A sum of squares for two coupled anharmonic coordinates

(a) A particle in two dimensions has H = −∇² + V with V = x⁴/4 + 9x²y² + y⁴/4 + 2y² (ħ²/2m = 1). E₀ is its lowest energy. Enclose E₀ between a sum of squares and a Gaussian.
(b) As in (a), with V = x⁴/4 + 9x²y² + y⁴ + 2y².
(c) As in (a), with V = x⁴/4 + 9x²y² + 4y⁴ + 2y².

Bounds are rounded outwards (lower ones down, upper ones up). Gaps and percentages come from the rounded numbers as printed.

(a) For any real vector field W, H = ΣAᵢ†Aᵢ + U with Aᵢ = ∂ᵢ + Wᵢ and U = V + div W − |W|². So E₀ ≥ min U.

W = (2x/3, 2y/3) has div W = 4/3 and |W|² = 4x²/9 + 4y²/9, so
  U = x⁴/4 + 9x²y² + y⁴/4 − 4x²/9 + 14y²/9 + 4/3
    = (1/4)(x² + y² − 8/9)² + 17x²y²/2 + 2y² + 92/81
and E₀ ≥ 92/81 > 1.13.

W = (4x/5, 8y/5) has div W = 12/5 and |W|² = 16x²/25 + 64y²/25, so
  U = x⁴/4 + 9x²y² + y⁴/4 − 16x²/25 − 14y²/25 + 12/5
    = (1/4)(x² + 2y²/3 − 32/25)² + (5/36)(y² − 12/25)² + 26x²y²/3 + 1224/625
and E₀ ≥ 1224/625 > 1.95.

Upper bound. Let ψ² be Gaussian with variances (α, β) and mean 0, so that its kinetic energy is 1/(4α) + 1/(4β). Here ⟨V⟩ = 3α²/4 + 9αβ + 3β²/4 + 2β. With α = 1/4 and β = 1/4, E₀ ≤ (1 + 1) + (3/64 + 9/16 + 3/64 + 1/2) = 101/32 < 3.16.

So 1.95 ≤ E₀ ≤ 3.16, a gap of 40% of the zero-point energy. Numerically (uncertified) E₀ ≈ 3.026. On the same scale the lower bounds 1.13 and 1.95 miss it by 63% and 36%, and the upper by 4.4%.

(b) W = (x, y) has div W = 2 and |W|² = x² + y², so
  U = x⁴/4 + 9x²y² + y⁴ − x² + y² + 2
    = (1/4)(x² − 2)² + y⁴ + 9x²y² + y² + 1
and E₀ ≥ 1.

W = (2x/3, 5y/3) has div W = 7/3 and |W|² = 4x²/9 + 25y²/9, so
  U = x⁴/4 + 9x²y² + y⁴ − 4x²/9 − 7y²/9 + 7/3
    = (1/4)(x² + y² − 8/9)² + (3/4)(y² − 2/9)² + 17x²y²/2 + 170/81
and E₀ ≥ 170/81 > 2.09.

Upper bound. Here ⟨V⟩ = 3α²/4 + 9αβ + 3β² + 2β. With α = 1/3 and β = 1/6, E₀ ≤ (3/4 + 3/2) + (1/12 + 1/2 + 1/12 + 1/3) = 13/4 = 3.25.

So 2.09 ≤ E₀ ≤ 3.25, a gap of 37% of the zero-point energy. Numerically (uncertified) E₀ ≈ 3.135. On the same scale the lower bounds 1.00 and 2.09 miss it by 68% and 33%, and the upper by 3.7%.

(c) W = (x, y) has div W = 2 and |W|² = x² + y², so
  U = x⁴/4 + 9x²y² + 4y⁴ − x² + y² + 2
    = (1/4)(x² + 2y² − 2)² + 3y⁴ + 8x²y² + 3y² + 1
and E₀ ≥ 1.

W = (4x/5, 11y/5) has div W = 3 and |W|² = 16x²/25 + 121y²/25, so
  U = x⁴/4 + 9x²y² + 4y⁴ − 16x²/25 − 71y²/25 + 3
    = (1/4)(x² + 7y²/2 − 32/25)² + (15/16)(y² − 8/25)² + 29x²y²/4 + 1559/625
and E₀ ≥ 1559/625 > 2.49.

Upper bound. Here ⟨V⟩ = 3α²/4 + 9αβ + 12β² + 2β. With α = 1/3 and β = 1/6, E₀ ≤ (3/4 + 3/2) + (1/12 + 1/2 + 1/3 + 1/3) = 7/2 = 3.5.

So 2.49 ≤ E₀ ≤ 3.50, a gap of 29% of the zero-point energy. Numerically (uncertified) E₀ ≈ 3.442. On the same scale the lower bounds 1.00 and 2.49 miss it by 71% and 28%, and the upper by 1.7%.